Second-order bounds on the occupation of 2bg in trans-azomethane

trans-Azomethane, C₂H₆N₂, has the SMILES C/N=N/C, whose order numbers its heavy atoms. The conformer taken has these (x, y, z) in Å and their images under x → −x and (y, z) → (−y, −z): C1 (0, 0.10, −1.80), N2 (0, −0.45, −0.43), H on C1 (−0.89, 0.73, −1.96), H on C1 (0, −0.73, −2.51). Ĥ is the Coulomb Hamiltonian of 10 electrons (22 more are frozen) in 9 orbitals: 1bg² 6ag² 6bu² 2au² 7ag² of Hartree–Fock (RHF) in cc-pVDZ, and the span of their 4 most occupied MP2 natural virtuals. Its rounded integrals define a finite-basis problem, not the continuum one. Energies are in Eh, with totals counted from E(RHF) = −188.077 Eh. The Fock levels are 1bg −0.569 (45% on H), 6ag −0.537 (38% on H), 6bu −0.518 (35% on H), 2au −0.436, 7ag −0.372, 2bg 0.247, 7bu 0.600, 8ag 0.789 and 8bu 0.924. Percentages are uncertified weights of orbitals on atoms (all H together) and, below, of vectors in excitations i → a of the RHF determinant (only the largest are listed).

ψ is the lowest of 1374 ¹Ag states (in C₂h), and A is the occupation of 2bg, the number of electrons in that orbital. Operators are projected on these states. Enclose ⟨A⟩ in ψ with a width quadratic in the error of the trial states φ: configuration interaction truncated by excitation rank. A sharp floor under the second level may be used. Bounds are rounded outwards. Widths are taken from the printed bounds; other table entries, intermediate steps and diagnostics use unrounded values.

As exceptions, shares of the width and ratios quoted in the text come from the printed numbers. The bound s on the sine of φ's angle to ψ is rounded up.

The one-electron matrix of A has the rounded eigenvalues 0 (×8), 1. Filling the unrounded ones from either end with 5 pairs gives A₋ = 0 ≤ A ≤ A₊ = 2. The second ¹Ag level (98% 7ag² → 2bg²), rounded down, is β = 0.442. A verified Cholesky factorization of Ĥ − β plus a rank-one term proves that only ψ lies below it (this step needs the whole matrix, and is not timed below). Let E and a be the means in φ, r = (Ĥ − E)φ, σ = ‖r‖ and f = (A − a)φ. By Temple and Eckart, the sine of φ's angle to ψ is at most s = σ/√(σ² + (β − E)²).

For x ⊥ φ, subtracting [Ĥ, |x⟩⟨φ| − |φ⟩⟨x|] from A leaves ⟨A⟩ unchanged since ψ is an eigenstate (the hypervirial theorem). In φ, the mean becomes a′ = a − 2⟨r, x⟩ and the spread ρ = ‖f − Kx‖, where K is Ĥ − E projected off φ. Splitting ψ along and across φ then puts ⟨A⟩ between a′ ∓ 2sρ + s²(A∓ − a′ ∓ 2σ‖x‖), and solving Kx ≈ f removes the term linear in s.

CISDT has E = −0.0411 and σ = 0.04203, so s = 0.04203/√(0.04203² + 0.4831²) ≈ 0.0867. It has a = 0.0431, ‖f‖ = 0.2786 and ⟨r, f⟩ = 0. On f, K has mean 0.96438 and root mean square 1.0467, so the best multiple is x = (0.96438/1.0467²) f = 0.880 f, with ρ = 0.2786×√(1 − (0.96438/1.0467)²) ≈ 0.108. With x minimizing ρ among m vectors f, Kf, …:
m | ms | ρ | ‖x‖ | a′ | 2sρ | lower | upper
0 | – | 0.279 | 0 | 0.0431 | 0.0483 | A₋ | 0.11
1 | 4 | 0.108 | 0.245 | 0.0431 | 0.0188 | 0.023 | 0.077
2 | 7 | 0.0508 | 0.307 | 0.0448 | 0.00881 | 0.035 | 0.069
4 | 12 | 0.0147 | 0.333 | 0.0442 | 0.00255 | 0.041 | 0.062
8 | 18 | 0.00216 | 0.340 | 0.0442 | 0.000374 | 0.043 | 0.060
16 | 27 | 4.08×10⁻⁵ | 0.340 | 0.0442 | 7.08×10⁻⁶ | 0.043 | 0.060

At m = 8 the bounds are 0.0442 − 0.000374 − 0.00751×(0.044 + 0.029) and 0.0442 + 0.000374 + 0.00751×(1.956 + 0.029). The two terms in ρ are then 4.4% of the width. The last x is 75% 2au² → 2bg² and 19% 7ag² → 2bg², and its largest contributions to a′ − a are 0.00029 (2au² 7ag² → 2bg² 8bu²), 0.00017 (2au² 7ag² → 2bg² 8ag²) and 0.00016 (6bu 2au² 7ag → 2bg² 8ag 8bu).

Diagonalization gives 0.0445943, from which these errors are counted. Each row uses the first m within 15% of its best width, and the last column divides its width by 0.0446, the distance from RHF's 0 to the uncertified true 0.0446 (A₋ or A₊ marks a bound no better than that):
φ | dimension | σ | s | error of a | of the last a′ | width at m = 0 | m used | lower | upper | relative width
RHF | 1 | 0.249 | 0.492 | −0.045 | −0.045 | 0.49 | 0 | A₋ | 0.49 | 11
CISD | 67 | 0.0538 | 0.111 | −0.0035 | −0.00083 | 0.13 | 8 | 0.042 | 0.069 | 0.61
CISDT | 277 | 0.0420 | 0.0867 | −0.0015 | −0.00038 | 0.11 | 8 | 0.043 | 0.060 | 0.38
CISDTQ | 720 | 0.00596 | 0.0124 | −3.1×10⁻⁵ | −4.1×10⁻⁶ | 0.015 | 16 | 0.04458 | 0.04489 | 0.0070
CISDTQ5 | 1119 | 0.00249 | 0.00516 | −3.4×10⁻⁶ | −4.8×10⁻⁷ | 0.0060 | 16 | 0.044592 | 0.044647 | 0.0012
CISDTQ56 | 1328 | 0.000104 | 0.000215 | <10⁻⁸ | <10⁻⁸ | 0.00025 | 32 | 0.0445942 | 0.0445944 | 4.5×10⁻⁶

For RHF the commutator gains less than 15%. From CISD to CISDTQ56, s falls 520-fold, the plain width 520-fold and the corrected one 140000-fold. The largest changes of occupation from RHF are 2au −0.041, 7ag −0.017, 2bg +0.045, 8ag +0.007 and 8bu +0.008 (uncertified).

Changing N2–N3 from 1.24 Å (moving its two sides rigidly), with new orbitals, CISDTQ56 gives:
N2–N3 | RHF | range | s | m | ρ | a′ | lower | upper
1.40 Å | 0 | [0, 2] | 0.00081 | 32 | 1.5×10⁻⁸ | 0.0912872 | 0.0912871 | 0.0912885
1.50 Å | 0 | [0, 2] | 0.0018 | 32 | 4.2×10⁻⁸ | 0.1281999 | 0.1281994 | 0.1282058

So ⟨A⟩ rises at each step from 1.24 Å to 1.50 Å.